The first electron miniband of a CdZnSe/ZnSe superlattice with three layers in 8 nm

At zero in-plane momentum, an electron's envelope u(z) has H = −(d/dz) p (d/dz) + V, with p = (38.1/m) meV nm² for a relative mass m. These model layers repeat without end:

layer | material | d (nm) | V (meV) | m
1 | ZnSe | 2 | 250 | 0.16
2 | Cd0.3Zn0.7Se | 3.5 | 0 | 0.14
3 | Cd0.15Zn0.85Se | 2.5 | 120 | 0.15

Enclose miniband 1 for all Bloch vectors, in meV.

All bounds are rounded outwards (lower ones down, upper ones up). Widths, gaps and percentages come from the printed bounds.

A free (Neumann) cut lets u jump, so it can only lower the levels. A hard (Dirichlet) one forces u = 0, and can only raise them. Neither leaves any dependence on the Bloch vector. Cutting all three interfaces leaves boxes with levels V + p(jπ/d)², from j = 0 if free and j = 1 if hard. Here p ≈ 238.1, 272.14, 254.0 and pπ²/d² ≈ 587.5, 219.3, 401.1. Rounded outwards, the free levels start 0, 120 and the hard ones 220, 522.

Each level is certified by a count. A layer's solution with end values u and w gives ⟨H − E⟩ = a(u² + w²) − 2buw, where q = √(|E − V|/p), a = pq cot qd and b = pq/sin qd (hyperbolic if E < V). Adding these forms gives an exact Schur complement, a cyclic matrix in which neighbouring interfaces couple by −b (the last by +b if u is antiperiodic). So the levels below E number Σ ⌊qd/π⌋, over layers with E > V, plus that matrix's negative pivots (Wittrick–Williams).

By Floquet theory the bottom of miniband 1 is the first periodic level. At E = 62.8, with p and q unrounded in the later columns:

layer | E − V | q | qd | a | b
1 | −187.2 | 0.8866 | 1.773 | 223.66 | 73.82
2 | 62.8 | 0.4804 | 1.681 | −14.51 | 131.53
3 | −57.2 | 0.4745 | 1.186 | 145.32 | 81.17

From the interface before layer 1, the diagonal is 368.98, 209.15, 130.81 and the corner entry −81.17. These rounded entries have pivots 369, 194, 0.62, of the same signs as the exact ones, so the count is 0 + 0 = 0 and the bottom is above 62.8.

The top of miniband 1 is the first antiperiodic level. At E = 71:

layer | E − V | q | qd | a | b
1 | −179 | 0.8670 | 1.734 | 219.74 | 75.26
2 | 71 | 0.5108 | 1.788 | −30.63 | 142.34
3 | −49 | 0.4392 | 1.098 | 139.49 | 83.73

From the interface before layer 1, the diagonal is 359.23, 189.11, 108.86 and the corner entry 83.73. These rounded entries have pivots 359, 173, −0.50, of the same signs as the exact ones, so the count is 0 + 1 = 1 and the top is below 71.

Bisecting on the same count gives the levels for each choice of cut:

cut at | bottom ≥ | top ≤ | excess over the last row's width | time
every interface | 0 | 220 | 2640% | –
middle of layer 1 only | 60.1 | 74.1 | 74% | 27 ms on average
middle of layer 2 only | 57 | 173 | 1345% | –
middle of layer 3 only | 55.0 | 81.1 | 225% | –
no cut | 62.89 | 70.92 | – | 19 ms

The free cut in layer 1 loses about 2.8 at the bottom. Adding γu² just after it and subtracting γu² just before it changes nothing in the uncut crystal, but makes the bound 62.15 at γ = 51, 62.89 at γ = 100 and 43.96 at γ = 200 meV nm. These γ are chosen from the uncut crystal's edge state, as about half, once and twice its p(du/dz)/u ≈ 102 there.

With no cut, the bottom is also at most 62.90 and the top at least 70.91, so the width lies in [8.01, 8.03]. Miniband 2 starts in [183.77, 183.78], so the gap above lies in [112.85, 112.87].